Weighted clusters for the spin-1/2 XY model on the triangle-decorated honeycomb lattice, J = (1, 1), Δ = 0

Spins 1/2 sit on the infinite honeycomb lattice with an extra site joined to both ends of every bond. Its 2D cell has five sites (A1, A2, B1 to B3), and A2(−1,0) is A2 shifted by (−1,0) cells. Each cell's nine bonds form two symmetry classes:
class 1, J₁ = 1: A1–A2, A1–A2(−1,0), A1–A2(0,−1) (original bonds, making a connected net)
class 2, J₂ = 1: A1–B1(0,−1), A1–B2, A1–B3(−1,0), A2–B1, A2–B2, A2–B3 (making a connected net)
H = Σ J (SˣᵢSˣⱼ + SʸᵢSʸⱼ + Δ SᶻᵢSᶻⱼ) counts each bond once, with Δ = 0 and ħ = 1. Bound the ground-state energy per site, e.

Bounds are rounded outwards (lower ones down, upper ones up), and a tiny safety margin can shift even round values. Unless stated otherwise, gaps and percentages come from the printed numbers.

Let t₁, t₂ be the means of ⟨SˣSˣ + SʸSʸ⟩ over each class and z₁, z₂ those of ⟨SᶻSᶻ⟩ over each class. Then e = 0.6 t₁ + 1.2 t₂. One bond splits by its total Sᶻ, with levels −0.5, 0.5, 0. Term by term, e ≥ −(9/5) × 0.5 = −0.9000.

Any state bounds e from above. These repeat a unit along the given cell vectors, perhaps with commuting or disjoint gates on top, so that interval arithmetic can evaluate them on the infinite lattice.
optimized unit | repeated by | e ≤
five unentangled spins | (1,0) (0,1) | −0.225 + 10⁻⁶
five spins with 9 commuting gates exp(−iθSᶻSᶻ), one a bond, in local axes | (1,0) (0,1) | −0.2619
one 15-site cluster | (1,1) (1,−2) | −0.2659
one 15-site cluster joined by three 4-site gates | (1,1) (1,−2) | −0.2712

For Anderson's cluster bound, spread one cell's total couplings, 3 for t₁, 6 for t₂, 0 for z₁ and 0 for z₂, over the matching terms in a cluster, to make an operator W. Averaged over its symmetry copies, ⟨W⟩ = 5e in the ground state, so e ≥ λ/5 for its lowest eigenvalue λ. The weights can be tuned, and other terms added with weights that cancel over equivalent places, since neither changes that average. These are six of 44 clusters tried with tuned weights, each the best trade-off of bound and simplicity in its size range, except V, picked as a weaker contrast:
I, B1 with its two neighbours: B1, A2, A1(0,1)
II, A1 with its six neighbours: A1, B2, B1(0,−1), B3(−1,0), A2, A2(−1,0), A2(0,−1)
III, B1 with its two neighbours and six further sites: B1, A1(0,1), A2, B2, B3, A1, A1(1,0), B2(0,1), B3(−1,1)
IV, B1 with its two neighbours and eight further sites: B1, A2, A1(0,1), B2, B3, B2(0,1), B3(−1,1), A1, A1(1,0), A2(0,1), A2(−1,1)
V, a class-1 hexagon with six of its 18 neighbours: A1, A2, A1(1,0), A2(1,−1), A1(1,−1), A2(0,−1), B1, B2(1,0), B2(0,−1), B3(−1,0), B3(1,−1), B1(1,−2)
VI, B1 with its two neighbours and ten further sites: B1, A1(0,1), A2, B2, B3, A1, A1(1,0), B2(0,1), B3(−1,1), A2(0,1), A2(−1,1), B2(1,0), B3(−1,0)

The table has certified lower bounds on e, with the number of free weights in brackets. The gap is from a row's best bound to the best trial state's energy, relative to that energy's magnitude, 0.2712.
cluster | sites | bonds by class | equal weights | tuned weights | added pair terms | added four-site terms | gap | seconds
I | 3 | 1+2 | −0.3001 | none free | none free | not run | 11% | <0.1
II | 7 | 3+6 | −0.3001 | −0.2863 (2) | none free | none free | 5.6% | 0.2
III | 9 | 3+8 | −0.3437 | −0.2849 (10) | −0.2816 (24) | not run | 3.8% | 0.7
IV | 11 | 5+10 | −0.3001 | −0.2811 (6) | −0.2795 (14) | not run | 3.1% | 1
V | 12 | 6+6 | −0.6372 | none free | none free | none free | 135% | 0.5
VI | 13 | 5+12 | −0.3377 | −0.2811 (16) | −0.2794 (56) | not run | 3.0% | 13
On VI, tuned weights close 85% of the gap from −0.3377 and added pair terms 2.6%. The 11 sites of IV beat the 12 of V by 0.3577.

Number the sites of IV from 1 to 11. Each row's terms share its weight evenly.
for | terms | equal weight | mean in a ground state of that W | tuned weight
t₁ | 2–3 | 0.6 | −0.056 | 1.16
t₁ | 2–8, 2–9, 3–10, 3–11 | 2.4 | −0.056 | 1.84
t₂ | 1–2, 1–3 | 1.2 | −0.222 | 2.4
t₂ | 2–4, 2–5, 3–6, 3–7 | 2.4 | −0.056 | 2.13
t₂ | 4–8, 5–9, 6–10, 7–11 | 2.4 | −0.389 | 1.47
z₁ | 2–3 | 0 | −0.028 | −0.18
z₁ | 2–8, 2–9, 3–10, 3–11 | 0 | −0.028 | 0.18
z₂ | 1–2, 1–3 | 0 | −0.111 | −0.3
z₂ | 2–4, 2–5, 3–6, 3–7 | 0 | −0.028 | 0.62
z₂ | 4–8, 5–9, 6–10, 7–11 | 0 | −0.194 | −0.32
Equal weights let t₂ be −0.389 on 4–8 but −0.056 on the equivalent 2–4. Tuning gives these two terms the weights 0.37 and 0.53, and both means become −0.237 in a mixture of the tuned W's lowest states. For total Sᶻ = 1/2, 3/2, 5/2, 7/2, 9/2, W's lowest levels are −1.4056, −1.4054, −1.3874, −1.3564, −0.8575, and no other sector goes below the least of them. With these rounded weights, interval Cholesky factorization proves W ≥ −1.4057, so e ≥ −0.2812. The table's −0.2811 comes from a separate certificate, with the weights tuned to seven decimals.

That optimum still tells apart operators that the lattice makes equivalent. Added terms equalize the sets (a), (b) and (c) in turn, each the best of up to four tried, using five of the eight further free weights.
set | added terms | mean just before its turn | weight
(a) | SˣSˣ + SʸSʸ on 1–8, 1–9, 1–10, 1–11 | −0.070 | −0.097
(a) | SˣSˣ + SʸSʸ on 2–6, 2–7, 3–4, 3–5 | −0.047 | 0.184
(a) | SˣSˣ + SʸSʸ on 4–9, 5–8, 6–11, 7–10 | −0.153 | −0.087
(b) | Sᶻ₁Sᶻ₈, Sᶻ₁Sᶻ₉, Sᶻ₁Sᶻ₁₀, Sᶻ₁Sᶻ₁₁ | −0.014 | −0.121
(b) | Sᶻ₂Sᶻ₆, Sᶻ₂Sᶻ₇, Sᶻ₃Sᶻ₄, Sᶻ₃Sᶻ₅ | 0.004 | 0.145
(b) | Sᶻ₅Sᶻ₈, Sᶻ₄Sᶻ₉, Sᶻ₇Sᶻ₁₀, Sᶻ₆Sᶻ₁₁ | −0.018 | −0.024
(c) | SˣSˣ + SʸSʸ on 2–10, 2–11, 3–8, 3–9 | 0.054 | 0.012
(c) | SˣSˣ + SʸSʸ on 8–9, 10–11 | 0.006 | −0.012
The ten earlier weights are now 1.137, 1.863, 2.103, 2.282, 1.615, 0.012, −0.012, −0.129, 0.533, −0.404. With this rounding, W ≥ −1.3978, so e ≥ −0.2796, a gain of 0.0016. With unrounded weights, the three steps bring 77.7%, 17.7% and 4.6% of the gain. The table's −0.2795 comes from a separate certificate, with all 14 free weights tuned to seven decimals.

The best lower bound is the table's entry for VI with added pair terms, whose certificate isn't printed. So −0.2794 ≤ e ≤ −0.2712, which is 0.0462 to 0.0544 below the unentangled state's −0.225. Diagonalizing 15 sites with periods (1,1) (1,−2) gives an uncertified −0.2763.
uncertified mean | optimum of cluster VI | best trial state | difference × coefficient in e
t₁ | −0.0019 | 0.0372 | 0.0235
t₂ | −0.2319 | −0.2447 | −0.0154
z₁ | −0.0006 | 0.0151 | 0.0000
z₂ | −0.0982 | −0.1003 | 0.0000
The last column adds up to 0.0081, which differs from cluster VI's gap of 0.0082 owing to rounding.

Retuning cluster IV, without added terms, at other values of Δ gives these bounds, beside its uncertified means:
Δ | e ≥ | t₁ | t₂ | z₁ | z₂
−0.6 | −0.2701 | 0.00 | 0.00 | 0.25 | 0.25
−0.4 | −0.2354 | −0.02 | −0.22 | 0.003 | −0.09
−0.2 | −0.2577 | 0.00 | −0.23 | 0.01 | −0.10
0.2 | −0.3054 | 0.01 | −0.24 | 0.004 | −0.10
0.4 | −0.3304 | 0.004 | −0.24 | −0.001 | −0.11
0.8 | −0.3824 | 0.002 | −0.23 | −0.004 | −0.11
Used as a trial state at another Δ, the original ground state has energy e + (0.6 z₁ + 1.2 z₂)(Δ), which can't be below that row's bound. Since e ≤ −0.2712, Δ = 0.8 gives 0.6 z₁ + 1.2 z₂ ≥ (−0.3824 + 0.2712)/0.8 ≥ −0.139 and Δ = −0.4 gives 0.6 z₁ + 1.2 z₂ ≤ (−0.2354 + 0.2712)/(−0.4) ≤ −0.089.